Delsarte–Yudin and Cohn–Woo three-point bounds for 23 particles on the sphere S⁴ with the long-range repulsion −r

N = 23 classical particles lie on the unit sphere in ℝ⁵, and r is the chord between two. The energy E sums −r over all 253 pairs, and E₀ is its minimum.

Bounds are rounded outwards (lower ones down, upper ones up). The percentages that pairs and triples leave or close come from the printed bounds.

With t = x·y = 1 − r²/2, a pair has f(t) = −(2 − 2t)^(1/2). The zonal polynomials of S⁴ are P₁ = t, P₂ = (5t² − 1)/4, P₃ = (7t³ − 3t)/4, P₄ = (21t⁴ − 14t² + 1)/8, P₅ = (33t⁵ − 30t³ + 5t)/8, … By the addition theorem, each structure factor S_k = 1 + (2/23) Σ_pairs P_k(t) is a sum of squares. For h = Σ c_k P_k,
E = 264.5 c₀ − 11.5 h(1) + Σ_pairs (f − h) + 11.5 Σ_(k≥1) c_k S_k,
so E₀ ≥ 264.5 c₀ − 11.5 h(1) if h ≤ f and c₁, c₂, … ≥ 0.

Where should h touch f? The uniform moments are ⟨t^j⟩ = 0, 1/5, 0, 3/35, 0, … If S₁ to S_m vanished, a particle's 22 partners would have Σ t^j = 23⟨t^j⟩ − 1 = −1, 18/5, −1, 34/35, −1, … up to j = m. Rule m, the Gauss or Radau quadrature for these sums, puts w partners at each root t of a polynomial. As f's derivatives are nonnegative, its Hermite interpolant there is an h ≤ f. Each has c_k ≥ 0, and proves E₀ ≥ 11.5 Σ w f. The last column is the rule's own 1 + Σ w P_(m+1)(t), which no real configuration can make negative. All entries are calculated from the unrounded t and w.
m | polynomial | t (w) | f(t) | lower bound | S_(m+1)
1 | 22t + 1 | −1/22 (22) | −1.446 | −365.84 | −4.4
2 | (t + 1)(105t − 13) | −1 (3.31), 0.124 (18.69) | −2.000, −1.324 | −360.69 | −4.0
3 | 85t² + 20t − 13 | −0.526 (9.06), 0.291 (12.94) | −1.747, −1.191 | −359.228 | −0.49
4 | (t + 1)(91t² + 14t − 13) | −1 (0.43), −0.463 (9.37), 0.309 (12.2) | −2.000, −1.710, −1.176 | −359.1651 | 1.7
At m = 5, 21t³ + 70t² + 11t − 10 has a root outside (−1, 1). Rule 4 has S₆ = 2.9, S₇ = −0.41, S₈ = 0.62, S₉ = 0.98, S₁₀ = 1.6. Imposing S_k ≥ 0 up to k = 18 gives −359.1628.

For an explicit h of degree 4, round the nodes to −1, −0.5, −0.5, 0.3, 0.3 (doubled where h is tangent). Calculated unrounded and shown to 6 decimals, f's divided differences are
order 0: −2, −1.732051, −1.732051, −1.183216, −1.183216
order 1: 0.535898, 0.57735, 0.686044, 0.845154
order 2: 0.082904, 0.135867, 0.198888
order 3: 0.040741, 0.078777
order 4: 0.029259
h = −2 + 0.535898(t + 1) + 0.082904(t + 1)(t + 0.5) + 0.040741(t + 1)(t + 0.5)² + 0.029259(t + 1)(t + 0.5)²(t − 0.3)
= −1.414659 + 0.707522t + 0.183403t² + 0.090481t³ + 0.029259t⁴
= −1.37547 + 0.7463 P₁ + 0.162327 P₂ + 0.051703 P₃ + 0.011146 P₄.
Here f − h = (t + 1)(t + 0.5)²(t − 0.3)² f⁽⁵⁾(ξ)/120 ≥ 0, h(1) = −0.403994 and E₀ ≥ −359.166.

Could real particles follow rule 4? Call its shells A, B, C. The polynomials ℓ_a = Σ ℓ_ak P_k that are 1 on shell a and 0 on the others are 0.0813 + 0.2188 P₁ + 1.1375 P₂, 0.2624 − 1.6674 P₁ − 1.9299 P₂, 0.6563 + 1.4487 P₁ + 0.7924 P₂. Sums of their products would be uniform averages, so a pair in shell c, at t, would carry 23 Σ ℓ_ak ℓ_bk P_k(t)/n_k − ℓ_a(1)δ_bc − ℓ_b(1)δ_ac triangles with the other sides a and b, where n_k = 1, 5, 14 counts harmonics. The table uses the unrounded t and ℓ, and takes each triangle on one of its sides.
ab on c | Gram determinant | count
AA on A | −4 | −0.818
AB on A | −2.139 | 1.897
AC on A | −0.478 | −1.648
BB on A | −0.856 | −5.087
BC on A | −0.024 | 12.561
CC on A | −0.381 | 1.285
BB on B | 0.16 | 2.444
BC on B | 0.609 | 6.161
CC on B | 0.507 | 5.459
CC on C | 0.773 | 6.959
The count is negative for AA on A, AC on A and BB on A. The count is positive, although a negative determinant forbids the triangle, for AB on A, BC on A and CC on A.

For three distinct particles x, y, z let u = x·y, v = x·z, p = y·z − uv and q = (1 − u²)(1 − v²). The zonal polynomials of the azimuths about x become Q₀ = 1, Q₁ = p, Q₂ = (4p² − q)/3, Q₃ = 2p³ − pq, Q₄ = (16p⁴ − 12p²q + q²)/5, Q₅ = (16p⁵ − 16p³q + 3pq²)/3, … Averaged over triples, M_k[i, j] = 21⟨u^i v^j Q_k⟩ + ⟨u^(i+j) (1 − u²)^k⟩ is positive semidefinite, by the same addition theorem, and the Gram determinant requires q ≥ p². A semidefinite program adds this up to total degree D, and interval arithmetic verifies its bound.
D | moments | nearest shells t (w) with w > 0.06, uncertified | lower bound | seconds
8 | 40 | −1 (0.1), −0.81 (1.2), −0.43 (8.7), 0.19 (1.1), 0.32 (11) | −359.1546 | 0.2
10 | 66 | −0.78 (1.4), −0.46 (7.2), −0.19 (1.5), 0.28 (8.1), 0.37 (3.8) | −359.1449 | 0.4
12 | 101 | …, −0.67 (2.5), −0.48 (3.9), −0.28 (3.6), 0.2 (2), 0.33 (9.8) | −359.1431 | 1.2
14 | 146 | …, −0.62 (3.5), −0.38 (5.3), −0.16 (1), 0.23 (3.9), 0.35 (8) | −359.1419 | 7.7
16 | 203 | …, −0.47 (3.3), −0.32 (3.6), 0.1 (1.1), 0.29 (6.1), 0.36 (5) | −359.1413 | 13
At D = 16 the partners aren't all resolved into sharp shells. Each t is a group's mean, and the rms spread about the means is 0.03.

The best of 1000 numerical descents has, numerically, 13 kinds of site, with t from −0.79 to 0.505. Its verified energy gives −359.1413 ≤ E₀ ≤ −359.1093. Random positions average −346.97, so the correlation energy (the amount that the upper bound saves) is 12.14. Pairs alone leave 0.44% of the correlation energy. Triples close 15.3% of that at D = 8, 33.5% at D = 10, 36.8% at D = 12, 39.1% at D = 14 and 40.2% at D = 16, leaving 0.26%.

At D = 10 the gain over pairs (uncertified) falls to 14% without M₁, 31% without M₂ and 21% without M₃. It stays above 95% without any one of q ≥ p², M₀, M₄ and M₅. At D = 16, S₁ to S₈ are 0, 0, 0, 0.029, 2.0, 2.0, 0.40, 0.51 in the relaxed optimum (where 0 means under 10⁻⁴) and 8.4×10⁻⁸, 0.00054, 0.0097, 0.063, 2.2, 1.6, 0.55, 0.68 in the trial. On the trial, the certificate's slack comes from penalized triangles (32%), M₃ (27%), M₂ (23%), M₀ (6%) and smaller terms (12%). No pair's slack can exceed the gap, so interval bounds on it show that a ground state has every r ≥ 0.22.